A particle in a polyiamond of 20 triangles

·· ·· ·· ▲A ▼B ▲C ··
·· ▼D ▲E ▼F ▲G ▼H ▲I
▼J ▲K ▼L ▲M ▼N ▲O ▼P
▲Q ▼R ▲S ▼T ·· ·· ··

These equilateral triangles of side 1 are joined along their common edges. Bound the lowest eigenvalue λ₁ of the continuum −∇² with hard walls. Which corners limit the accuracy?

Bounds are rounded outwards (lower ones down, upper ones up), and the tabulated levels μ are rounded down. Gaps come from the printed bounds.

The area is 5√3, so Faber–Krahn gives λ₁ ≥ 2.097. Along the three lattice directions, chord lengths ℓ are at most (4, 4, 3) in L, M and N; (4, 3, 3) in E, F, G and H; (4, 4, 2) in K. Each chord costs at least π²/ℓ², |∇ψ|² is 2/3 of the three squared derivatives' sum, and no triangle, listed or not, has a smaller Σ1/ℓ² than the first, so λ₁ ≥ (2π²/3)(1/16 + 1/16 + 1/9) ≥ 1.553.

Crouzeix–Raviart functions are linear on each triangle and match only at edge midpoints. Their lowest level μ obeys μu = 16u − 4s, where s sums u over the other edges of an edge's two triangles. By Collatz–Wielandt, the largest s/u for any positive u on the 23 inner edges bounds μ from below:

edge | u | s | s/u ≤
AB | 22 | 55 + 18 = 73 | 3.319
AF | 55 | 22 + 80 + 87 = 189 | 3.437
BC | 18 | 22 + 38 = 60 | 3.334
CH | 38 | 18 + 74 + 38 = 130 | 3.422
DE | 48 | 80 + 85 = 165 | 3.438
EF | 80 | 55 + 48 + 85 + 87 = 275 | 3.438
EL | 85 | 48 + 80 + 75 + 89 = 292 | 3.436
FG | 87 | 55 + 80 + 74 + 89 = 298 | 3.426
GH | 74 | 38 + 87 + 89 + 38 = 252 | 3.406
GN | 89 | 87 + 74 + 86 + 58 = 305 | 3.427
HI | 38 | 38 + 74 + 18 = 130 | 3.422
IP | 18 | 38 + 23 = 61 | 3.389
JK | 36 | 75 + 47 = 122 | 3.389
KL | 75 | 85 + 36 + 47 + 89 = 257 | 3.427
KR | 47 | 36 + 75 + 22 + 28 = 161 | 3.426
LM | 89 | 85 + 75 + 86 + 59 = 305 | 3.427
MN | 86 | 89 + 89 + 59 + 58 = 295 | 3.431
MT | 59 | 89 + 86 + 26 = 201 | 3.407
NO | 58 | 89 + 86 + 23 = 198 | 3.414
OP | 23 | 18 + 58 = 76 | 3.305
QR | 22 | 47 + 28 = 75 | 3.410
RS | 28 | 47 + 22 + 26 = 95 | 3.393
ST | 26 | 59 + 28 = 87 | 3.347

So μ ≥ 16 − 4×55/16 = 9/4, from DE and EF. Liu's bound 1/λ₁ ≤ 1/μ + (0.1893h)² allows for what such functions miss on triangles of side h. With h = 1 it gives λ₁ ≥ 2.082. From above, take a continuous piecewise linear ψ with these values on the lattice with h = 1/2, where dots lie on the wall:

                 ·   ·   ·
               ·   6   6   ·
     ·   ·   ·  10  13   9   ·
       ·   5  13  18  16   9   ·
 ·   ·   ·  12  18  18  13   6   ·
   ·   3   9  14  14  10   6   ·
     ·   6   9   8   ·   ·   ·
   ·   2   4   4   ·
 ·   ·   ·   ·   ·

With Σψ² = 3109 and Σψψ′ = 7676 over neighbouring pairs, λ₁ ≤ 32(9327 − 7676)/(9327 + 7676) ≤ 3.108. On finer meshes, the same two methods give:

h | edges | μ | lower | upper | gap/upper | time
1/2 | 106 | 2.638 | 2.577 | 3.101 | 17% | 10 ms
1/4 | 452 | 2.75597 | 2.739 | 2.912 | 5.9% | 20 ms
1/8 | 1864 | 2.798 | 2.793 | 2.854 | 2.1% | 50 ms
1/16 | 7568 | 2.8136 | 2.812 | 2.835 | 0.81% | 0.4 s (also bounding λ₂ to λ₅)

The finest mesh also proves λ₂ ≥ ρ = 5.1. For a normalized trial state u of energy Λ < ρ and a field σ with div σ = −Λu, let η² = ∫|σ − ∇u|². Lehmann–Goerisch gives 1/λ₁ ≤ 1/Λ + ρη²/(Λ²(ρ − Λ)).

degree | triangles | η² | lower | upper Λ | gap/upper | time
2 | 80 | 0.037 | 2.768 | 2.8502 | 2.9% | 20 ms
4 | 80 | 0.0085 | 2.809 | 2.8286 | 0.69% | 30 ms
2 | 168, graded | 0.0061 | 2.815 | 2.829 | 0.49% | 20 ms
4 | 256, graded | 4.17×10⁻⁵ | 2.823170 | 2.823264 | 0.0033% | 60 ms

At a corner of angle θ, ψ grows as r to the power 180°/θ. With degree 4 and no grading, the small triangles that touch singular corners hold these shares of η²:

corner shared by | angle | exponent | share
DEJKL | 300° | 3/5 | 67.1%
MNOT | 240° | 3/4 | 17.1%
ADEF | 240° | 3/4 | 12.7%
JKQR | 240° | 3/4 | 2.5%
the other five together | – | – | 0.3%

The rest of the mesh holds 0.3%.